The best shape of cluster for the pair-hopping model on the square lattice at n = 1

Spin-½ electrons move on an infinite two-dimensional lattice. The bond vectors, in the lattice basis, are (1,0), (0,1). Each site has four bonds.

  H = Σ_bonds [−t T_ij − W P_ij] + Σ_sites (U/2) q_i²,

with T_ij = Σ_σ (c†_iσ c_jσ + h.c.), q_i = n_i − 1 and P_ij = c†_i↑ c†_i↓ c_j↓ c_j↑ + h.c. Here t = 1, W = −1 and U = 4. There is n = 1 electron per site, and e is the ground-state energy per site.

Which of these clusters of five sites gives the highest lower bound on e? Sites are named by position, so 10 is the site at (1,0).
  (a) 00 01 02 10 12
  (b) 01 02 10 11 21
  (c) 01 10 11 12 21
  (d) 00 01 02 10 11

Bounds are rounded outwards (lower ones down, upper ones up). Gaps come from the printed numbers.

Averaging a ground state over the lattice's symmetries keeps its energy and gives equivalent terms equal means. So if a cluster operator h has the same total coefficient, for each type of term, as one cell of H, then e = ⟨h⟩, which is at least the lowest level λ of h over all sectors of particle number and Sᶻ. Particle–hole symmetry makes a chemical potential unnecessary. A cluster's means refer to the lowest state of h, or to a mixture if there are several. A cell has two bonds, so with the sites numbered as listed, equal weights are:
cluster | bonds | shape | weight of a bond | of a site
(a) | 12 14 23 35 | path | 1/2 | 1/5
(b) | 12 14 34 45 | tree | 1/2 | 1/5
(c) | 13 23 34 35 | star | 1/2 | 1/5
(d) | 12 14 23 25 45 | 4-ring, one dangling site | 2/5 | 1/5

Upper bounds come from trial states. Uncorrelated sites, filled at random so as to minimize just the on-site terms, have energy 0. A Hartree–Fock state in a doubled cell (local spins up to 0.38, hardly any net spin) gives e ≤ −0.6957. Separate strips holding 7/8 of the bonds, in matrix-product states of bond dimension 120, give e ≤ −0.6842. A gap is the distance from a lower bound to −0.6957, relative to the energy 0.6957 gained over the uncorrelated sites.

N lists the particle numbers in one optimal mixture, with uncertified probabilities.
cluster | equal weights | optimized weights | gap | N | seconds
(a) | −1.6290 | −1.5502 | 123% | 5 | 0.1
(b) | −1.5669 | −1.3290 | 91% | 4 (0.087), 5 (0.826), 6 (0.087) | 0.2
(c) | −1.3134 | −1.1145 | 60% | 4 (0.054), 5 (0.892), 6 (0.054) | <0.1
(d) | −1.2902 | −1.1638 | 67% | 4 (0.046), 5 (0.908), 6 (0.046) | 0.2

Cluster (c) is best after optimization, while with equal weights (d) is best. More bonds do not settle it: (d) has 5, against 4 in (c). Reweighting helps (b) most, by 0.2379.

The weights of (a) round to
  h = −1.29(T_12 + T_23)/2 − 0.71(T_14 + T_35)/2 + 1.06(P_12 + P_23)/2 + 0.94(P_14 + P_35)/2 + 1.12(q_1² + q_3²)/2 + 0.81 q_2² + 0.07(q_4² + q_5²)/2.
With 0, 1, 2, … electrons the lowest levels are about 2.00, 0.36, −0.79, −1.29, −1.548, −1.550, −1.548, −1.29, −0.79, 0.36, 2.00. The proved minimum gives e ≥ −1.5502.

The weights of (d) round to
  h = −1.04(T_12 + T_25)/2 − 0.85(T_14 + T_45)/2 − 0.11 T_23 + 1.06(P_12 + P_25)/2 + 1.1(P_14 + P_45)/2 − 0.16 P_23 + 0.53(q_1² + q_5²)/2 + 1.01 q_2² − 0.02 q_3² + 0.48 q_4².
The levels are about 2.00, 0.43, −0.71, −1.02, −1.164, −1.164, −1.164, −1.02, −0.71, 0.43, 2.00. The proved minimum gives e ≥ −1.1645. A separate certificate, not shown, has less rounded coefficients, and its own minimum over all particle numbers gives −1.1638.

For (c), h is the sum over rows of the coefficient times the average of the operators.
operators | equal share | mean at equal shares (uncertified) | optimized coefficient, rounded
q_i², total 2:
  q_1², q_2², q_4², q_5² | 4/5 | 0.15 | 0.14
  q_3² | 1/5 | 0.36 | 1.86
The terms that leave no choice add −2(T_13 + T_23 + T_34 + T_35)/4 + 2(P_13 + P_23 + P_34 + P_35)/4.
The levels are about 2.00, −0.30, −1.069, −1.084, −1.114, −1.115, −1.114, −1.084, −1.069, −0.30, 2.00. The proved minimum gives e ≥ −1.1146. A separate certificate with less rounded coefficients gives −1.1145. Equal weights let ⟨q_3²⟩ exceed ⟨q_1²⟩ by 0.21, and the optimum brings both to about 0.25.

The gap 0.4188 of (c) splits among the terms of H by the difference of their uncertified means:
term | coefficient per site | mean in the bound | in the best trial state | part of the gap
T_ij | −2 | 0.8603 | 0.6110 | 0.4986
q_i² | 2 | 0.2497 | 0.2165 | −0.0664
P_ij | 2 | 0.0534 | 0.0467 | −0.0134

Two shapes can share H, each adding its own λ. Pairing (c) with (a), (b) or (d) gains nothing at this precision.

Result: −1.1145 ≤ e ≤ −0.6957, a gap of 60%. The lower bound comes from the separate certificate for cluster (c).

With U and W tripled, the optimized bounds become (a) −0.6356, (b) −0.5353, (c) −0.4454 and (d) −0.5011, so the lead is unchanged.